A spin-4 Bose gas with collision energies 4, 1, 0, 6, 2: bounds for all particle numbers

N bosons of spin f = 4 share one spatial mode, so each has 9 states. With n_F the number of pairs of total spin F = 0, 2, 4, 6, 8,
H = 4 n₀ + n₂ + 6 n₆ + 2 n₈.
Bound the ground-state energy E_N for every N, and the energy per pair e = lim 2E_N/N².

Bounds are rounded outwards (lower ones down, upper ones up), and the certificate's constant and x_F terms down. Gaps and percentages come from the printed numbers, and pair fractions are rounded to sum to 1.

The energy per pair is linear in the fractions x_F of pairs with each F, and any condensate bounds it from above. In one Zeeman state the x_F are squared Clebsch–Gordan coefficients, and the energies are about 2 for |4⟩, 3.867 for |3⟩, 2.389 for |2⟩, 2.272 for |1⟩ and 2.562 for |0⟩. The lowest has x = (0, 0, 0, 0, 1). Among all superpositions of two Zeeman states, the following have the two lowest interior minima. The state √p |4⟩ + √(1 − p) |−3⟩ has 2 p² + (58/15) (1 − p)² + (4016/2145) p(1 − p), which is at most 1.717 at p = 449/612. The state √p |4⟩ + √(1 − p) |−4⟩ has at most 2 p² + 2 (1 − p)² + 3.1037 p(1 − p), which is at most 1.776 at p = 1/2. Varying all 9 amplitudes gives e ≤ 1.635, with x ≈ (0.033, 0.214, 0.210, 0.051, 0.492).

For k = 1, …, 8, the rank-k multipole's square, N + 2 Σ R_k(F) n_F with the 6j symbol R_k(F) = 9{4 4 F; 4 4 k}, isn't negative. So G_k = Σ R_k(F) x_F ≥ −1/(N − 1), which tends to 0. Minimizing over the x_F under such conditions bounds e from below. Start from e ≥ 0 at x₄ = 1, and each time impose the violated one that gains most. Bounds come from the unrounded minima.
1. G₁ = (−20 x₀ − 17 x₂ − 10 x₄ + x₆ + 16 x₈)/20 is −0.5 there. Imposing G₁ ≥ 0 gives e ≥ 0.769, at x₄ = 8/13 and x₈ = 5/13. In its place, G₄ (which was −0.23) would give 0.756, G₅ (which was −0.29) would give 0.401 and G₂ (which was −0.15) would give 0.206.
2. G₄ = (2002 x₀ − 299 x₂ − 467 x₄ + 721 x₆ + 196 x₈)/2002 is −0.106 there. Imposing G₄ ≥ 0 gives e ≥ 1.140, at x₀ ≈ 0.078, x₄ ≈ 0.508 and x₈ ≈ 0.414. In its place, G₅ (which was −0.17) would give 1.088.
3. G₅ = (−572 x₀ + 247 x₂ − 166 x₄ + 241 x₆ + 16 x₈)/572 is −0.214 there. Imposing G₅ ≥ 0 gives e ≥ 1.365, at x₀ ≈ 0.047, x₂ ≈ 0.242, x₄ ≈ 0.243 and x₈ ≈ 0.468.
All 8 now hold. As Σ x_F = 1,
4 x₀ + x₂ + 6 x₆ + 2 x₈ ≥ 1.3658 + 0.271 G₁ + 3.961 G₄ + 1.056 G₅ + 2.7492 x₆,
so for every N, 1.3658 N(N − 1) − 5.288 N ≤ 2E_N ≤ 1.635 N(N − 1). This certificate is rounded.

Unrounded, the best condensate has G₁ ≈ 0.077, G₂ ≈ 0.35, G₃ ≈ 0.14, G₄ ≈ 0.018, G₅ ≈ 0.034, G₆ ≈ 0.012, G₇ ≈ 0.11, G₈ ≈ 0.16. With its energy rounded up to 1.635, the excess of 0.2692 over 1.3658 comes from the certificate's terms (multiplier times value in the unrounded state), led by 2.7492·0.0509 for x₆ (52%), 3.961·0.0181 for G₄ (27%), 1.056·0.0339 for G₅ (13%) and 0.271·0.0768 for G₁ (8%).

Any q of the bosons have at least the q-particle ground energy, so that energy per pair also bounds e. It can be taken for the plain H, or after subtracting the best multiples of the G_k.
q | levels | e ≥, plain | e ≥, with G_k | gap | time
2 | 5 | 0.000 | 1.365 | 26% | 1 ms
3 | 13 | 0.000 | 1.366 | 26% | 0.1 s
4 | 33 | 0.942 | 1.409 | 21% | 0.3 s
6 | 151 | 1.168 | 1.455 | 17% | 0.7 s
8 | 526 | 1.419 | 1.477 | 15% | 2 s
Gaps are shares of 121/45 − 1.635, the gain over the mean pair energy. So 1.477 ≤ e ≤ 1.635, with the lower bound from the row q = 8, whose own certificate isn't printed. With the energy capped at that upper bound, the linear program proves that the optimal condensate has x₀ ≤ 0.093 and a spin per boson, √(20 G₁), of at most 3.20.

At finite N, the bounds on E_N are:
N | ≥ (same certificate) | ≥ (linear program at this N) | ≤ (diagonalization) | ≤ (condensate)
6 | 4.6 | 7.4 | 17.6 | 24.6
8 | 17.0 | 18.5 | 39.8 | 45.8
9 | 25.3 | 25.8 | 52.1 | 58.9
12 | 58.4 | 58.4 | 98.7 | 108.0
16 | 121.5 | 121.6 | 184.4 | 196.2